Frustration among nine commuting Pauli strings on five qubits

Each site has a spin ½ with Pauli matrices X, Y, Z, and a string is a product of these. Using the relations among its commuting terms, find the lowest eigenvalue E₀ of
  (a) H = −2X₃Z₅ + X₁Z₂X₃ − Z₁Y₂Y₄ − Y₁Y₂X₄ − X₁Z₂Z₅ − Z₂Z₄Z₅ − Y₁X₂Y₄Z₅ + Y₁Y₃X₄X₅ − X₂Y₃Z₄Y₅
  (b) H = −X₁Z₄ − 2X₃Z₅ + 2X₁Z₂X₃ + 2Z₂X₃Z₄ + 2Y₂Z₃Y₅ + Y₂Y₃X₅ + 2Z₁X₂X₃X₄ + 2Y₁X₂Y₄Z₅ − 2Z₁Y₃Y₄X₅
  (c) H = −3Z₁Z₄ + 2X₃Z₅ − 4Z₁X₂X₃ + 4Y₁Y₂X₄ − 3X₁Y₂Y₄ − 5X₂X₃Z₄ − 4Y₂Z₃Y₅ + 3Y₁Z₂X₃Y₄ − 2X₁Z₃Y₄Y₅
  (d) H = 3Z₁Y₄ − 3Z₃X₅ − Y₁Y₂Z₄ − 2X₁Y₂X₄ + 2Z₁X₂X₅ − 2X₂Z₃Y₄ − 2Y₂Y₃Z₅ + 2X₂Y₄X₅ + X₁Z₂Z₃Z₄

(a) Give each string the sign that H favours: g₁ = X₃Z₅, g₂ = −X₁Z₂X₃, g₃ = Z₁Y₂Y₄, g₄ = Y₁Y₂X₄, g₅ = X₁Z₂Z₅, g₆ = Z₂Z₄Z₅, g₇ = Y₁X₂Y₄Z₅, g₈ = −Y₁Y₃X₄X₅, g₉ = X₂Y₃Z₄Y₅. With the projectors uₖ = (1 − gₖ)/2,
  H = −10 + 4u₁ + 2u₂ + 2u₃ + 2u₄ + 2u₅ + 2u₆ + 2u₇ + 2u₈ + 2u₉.

Where a product is −1, at least one factor is −1. Among the frustrated products are
  g₁g₂g₅ = (−X₁Z₂Z₅)(X₁Z₂Z₅) = −1, so u₁ + u₂ + u₅ ≥ 1
  g₇g₈g₉ = (−X₂Y₃Z₄Y₅)(X₂Y₃Z₄Y₅) = −1, so u₇ + u₈ + u₉ ≥ 1
With weights 2 and 2 they add up to 2u₁ + 2u₂ + 2u₅ + 2u₇ + 2u₈ + 2u₉ ≥ 4. No coefficient exceeds H's, so E₀ ≥ −10 + 4 = −6.

The strings g₁, g₂, g₃, g₄ and g₈ are independent, so some state has g₁ = g₂ = g₃ = g₄ = g₈ = 1. In it
  g₅ = −g₁g₂ = −1
  g₆ = g₁g₂g₃g₄ = 1
  g₇ = g₁g₂g₃ = 1
  g₉ = −g₁g₂g₃g₈ = −1
It pays for g₅ and g₉, and has energy −10 + 2 + 2 = −6. The bounds meet, so E₀ = −6.

(b) Let g₁ = X₁Z₄, g₂ = X₃Z₅, g₃ = −X₁Z₂X₃, g₄ = −Z₂X₃Z₄, g₅ = −Y₂Z₃Y₅, g₆ = −Y₂Y₃X₅, g₇ = −Z₁X₂X₃X₄, g₈ = −Y₁X₂Y₄Z₅, g₉ = Z₁Y₃Y₄X₅. Then
  H = −16 + 2u₁ + 4u₂ + 4u₃ + 4u₄ + 4u₅ + 2u₆ + 4u₇ + 4u₈ + 4u₉.

Among the frustrated products are
  g₂g₅g₆ = (Y₂Y₃X₅)(−Y₂Y₃X₅) = −1, so u₂ + u₅ + u₆ ≥ 1
  g₃g₅g₈g₉ = (−X₁X₂Y₃Y₅)(−Y₁X₂Y₄Z₅)(Z₁Y₃Y₄X₅) = (−Z₁Y₃Y₄X₅)(Z₁Y₃Y₄X₅) = −1, so u₃ + u₅ + u₈ + u₉ ≥ 1
With weights 2 and 2 they add up to 2u₂ + 2u₃ + 4u₅ + 2u₆ + 2u₈ + 2u₉ ≥ 4, so E₀ ≥ −16 + 4 = −12.

The strings g₁, g₂, g₃, g₅ and g₇ are independent, so some state has g₁ = g₂ = g₃ = g₇ = 1, g₅ = −1. In it
  g₄ = g₁g₃ = 1
  g₆ = −g₂g₅ = 1
  g₈ = g₁g₂g₇ = 1
  g₉ = −g₁g₂g₃g₅g₇ = 1
It pays for g₅, and has energy −16 + 4 = −12. The bounds meet, so E₀ = −12.

(c) Let g₁ = Z₁Z₄, g₂ = −X₃Z₅, g₃ = Z₁X₂X₃, g₄ = −Y₁Y₂X₄, g₅ = X₁Y₂Y₄, g₆ = X₂X₃Z₄, g₇ = Y₂Z₃Y₅, g₈ = −Y₁Z₂X₃Y₄, g₉ = X₁Z₃Y₄Y₅. Then
  H = −30 + 6u₁ + 4u₂ + 8u₃ + 8u₄ + 6u₅ + 10u₆ + 8u₇ + 6u₈ + 4u₉.

Among the frustrated products are
  g₁g₄g₅ = (−X₁Y₂Y₄)(X₁Y₂Y₄) = −1, so u₁ + u₄ + u₅ ≥ 1
  g₄g₆g₈ = (Y₁Z₂X₃Y₄)(−Y₁Z₂X₃Y₄) = −1, so u₄ + u₆ + u₈ ≥ 1
With weights 6 and 2 they add up to 6u₁ + 8u₄ + 6u₅ + 2u₆ + 2u₈ ≥ 8, so E₀ ≥ −30 + 8 = −22.

The strings g₁, g₂, g₃, g₄ and g₇ are independent, so some state has g₁ = g₂ = g₃ = g₇ = 1, g₄ = −1. In it
  g₅ = −g₁g₄ = 1
  g₆ = g₁g₃ = 1
  g₈ = −g₁g₃g₄ = 1
  g₉ = −g₁g₄g₇ = 1
It pays for g₄, and has energy −30 + 8 = −22. The bounds meet, so E₀ = −22.

(d) Let g₁ = −Z₁Y₄, g₂ = Z₃X₅, g₃ = Y₁Y₂Z₄, g₄ = X₁Y₂X₄, g₅ = −Z₁X₂X₅, g₆ = X₂Z₃Y₄, g₇ = Y₂Y₃Z₅, g₈ = −X₂Y₄X₅, g₉ = −X₁Z₂Z₃Z₄. Then
  H = −18 + 6u₁ + 6u₂ + 2u₃ + 4u₄ + 4u₅ + 4u₆ + 4u₇ + 4u₈ + 2u₉.

Among the frustrated products are
  g₁g₃g₄ = (−X₁Y₂X₄)(X₁Y₂X₄) = −1, so u₁ + u₃ + u₄ ≥ 1
  g₁g₅g₈ = (X₂Y₄X₅)(−X₂Y₄X₅) = −1, so u₁ + u₅ + u₈ ≥ 1
  g₂g₆g₈ = (X₂Y₄X₅)(−X₂Y₄X₅) = −1, so u₂ + u₆ + u₈ ≥ 1
  g₄g₆g₉ = (X₁Z₂Z₃Z₄)(−X₁Z₂Z₃Z₄) = −1, so u₄ + u₆ + u₉ ≥ 1
With weights 2, 2, 2 and 2 they add up to 4u₁ + 2u₂ + 2u₃ + 4u₄ + 2u₅ + 4u₆ + 4u₈ + 2u₉ ≥ 8, so E₀ ≥ −18 + 8 = −10.

The strings g₁, g₂, g₃, g₅ and g₇ are independent, so some state has g₁ = g₂ = g₃ = g₅ = g₇ = 1. In it
  g₄ = −g₁g₃ = −1
  g₆ = g₁g₂g₅ = 1
  g₈ = −g₁g₅ = −1
  g₉ = g₂g₃g₅ = 1
It pays for g₄ and g₈, and has energy −18 + 4 + 4 = −10. The bounds meet, so E₀ = −10.